Testing the harmonic approximation for a quartic single well

(a) A particle on the line has H = −d²/dx² + V with V = x⁴ − x³/2 (ħ²/2m = 1). E₀ is its lowest energy. Let C be the estimate of E₀ from the harmonic approximation at the minimum of V. Prove or refute the claim E₀ ≥ C.
(b) As in (a), with V = 2x⁴ − x³/2.
(c) As in (a), with V = 4x⁴ − x³/2.

Bounds are rounded outwards (lower ones down, upper ones up), and in the proof C is rounded towards E₀. Gaps and percentages come from the rounded numbers as printed.

(a) V has its least value −27/4096 at x = 3/8, where its second derivative in x is 9/16. So C = −27/4096 + √(9/32) = 3√2/8 − 27/4096 < 0.524.

For real W(x), integrating ‖ψ′ + Wψ‖² by parts gives H = A†A + U, with A = d/dx + W and U = V + W′ − W². As A†A ≥ 0, E₀ ≥ inf U, and a number lies under U if the difference can be written with no negative term. With W = ax, U = x⁴ − x³/2 − a²x² + a, and inf U is largest near a = 0.806. For W = 3x/4,
  W′ = 3/4 and W² = 9x²/16
  U = x⁴ − x³/2 − 9x²/16 + 3/4
  U − 69/128 = x⁴ − x³/2 − 9x²/16 + 27/128 = (x − 3/4)²[(x + 1/2)² + 1/8] ≥ 0
so E₀ ≥ 69/128 > 0.539. That exceeds C, so the claim is true here.

Upper bound. The mean energy of any trial state is at least E₀. Take ψ = φ = e^(−3(x − 1/6)²/4), so that ψ′/φ = 1/4 − 3x/2. Averaging over the normalized φ², x is Gaussian with mean 1/6 and variance 1/3, so ⟨x⟩ = 1/6, ⟨x²⟩ = 13/36, ⟨x³⟩ = 37/216 and ⟨x⁴⟩ = 505/1296. Then
  kinetic = ⟨9x²/4 − 3x/4 + 1/16⟩ = 13/16 − 1/8 + 1/16 = 3/4
  potential = ⟨x⁴ − x³/2⟩ = 505/1296 − 37/432 = 197/648
and E₀ ≤ 3/4 + 197/648 = 683/648 < 1.055.

So 0.539 ≤ E₀ ≤ 1.055, a gap of 50% of the zero-point energy (1.03). Numerically (uncertified) E₀ ≈ 1.0253. On the same scale the lower bound misses it by 47%, and the upper by 2.9%. C ≈ 0.5237 lies below the numerical E₀ by 49% of that scale.

(b) V has its least value −27/32768 at x = 3/16, where its second derivative in x is 9/32. So C = −27/32768 + (3/8) = 12261/32768 < 0.375.

With W = ax, U = 2x⁴ − x³/2 − a²x² + a, and inf U is largest near a = 1.13. For W = x,
  W′ = 1 and W² = x²
  U = 2x⁴ − x³/2 − x² + 1
  U − 3/4 = 2x⁴ − x³/2 − x² + 1/4 = 2(x² − x/8 − 1/3)² + (1/4)(x − 1/3)² + 5x²/96 ≥ 0
so E₀ ≥ 3/4 = 0.75. That exceeds C, so the claim is true here.

Upper bound. Take ψ = φ = e^(−9x²/10), so that ψ′/φ = −9x/5. Averaging over the normalized φ², x is Gaussian with mean 0 and variance 5/18, so ⟨x²⟩ = 5/18, ⟨x³⟩ = 0 and ⟨x⁴⟩ = 25/108. Then
  kinetic = ⟨81x²/25⟩ = 9/10
  potential = ⟨2x⁴ − x³/2⟩ = 25/54
and E₀ ≤ 9/10 + 25/54 = 184/135 < 1.363.

So 0.750 ≤ E₀ ≤ 1.363, a gap of 46% of the zero-point energy (1.32). Numerically (uncertified) E₀ ≈ 1.3224. On the same scale the lower bound misses it by 43%, and the upper by 3.1%. C ≈ 0.3742 lies below the numerical E₀ by 72% of that scale.

(c) V has its least value −27/262144 at x = 3/32, where its second derivative in x is 9/64. So C = −27/262144 + √(9/128) < 0.27.

With W = ax, U = 4x⁴ − x³/2 − a²x² + a, and inf U is largest near a = 1.50. For W = x,
  W′ = 1 and W² = x²
  U = 4x⁴ − x³/2 − x² + 1
  U − 5/6 = 4x⁴ − x³/2 − x² + 1/6 = (x + 1/3)²[4(x − 19/48)² + 13/576] + (5/288)(x − 7/3)² ≥ 0
so E₀ ≥ 5/6 > 0.83. That exceeds C, so the claim is true here.

Upper bound. Take ψ = φ = e^(−7x²/6), so that ψ′/φ = −7x/3. Averaging over the normalized φ², x is Gaussian with mean 0 and variance 3/14, so ⟨x²⟩ = 3/14, ⟨x³⟩ = 0 and ⟨x⁴⟩ = 27/196. Then
  kinetic = ⟨49x²/9⟩ = 7/6
  potential = ⟨4x⁴ − x³/2⟩ = 27/49
and E₀ ≤ 7/6 + 27/49 = 505/294 < 1.72.

So 0.83 ≤ E₀ ≤ 1.72, a gap of 53% of the zero-point energy (1.68). Numerically (uncertified) E₀ ≈ 1.678. On the same scale the lower bound misses it by 50%, and the upper by 2.5%. C ≈ 0.265 lies below the numerical E₀ by 84% of that scale.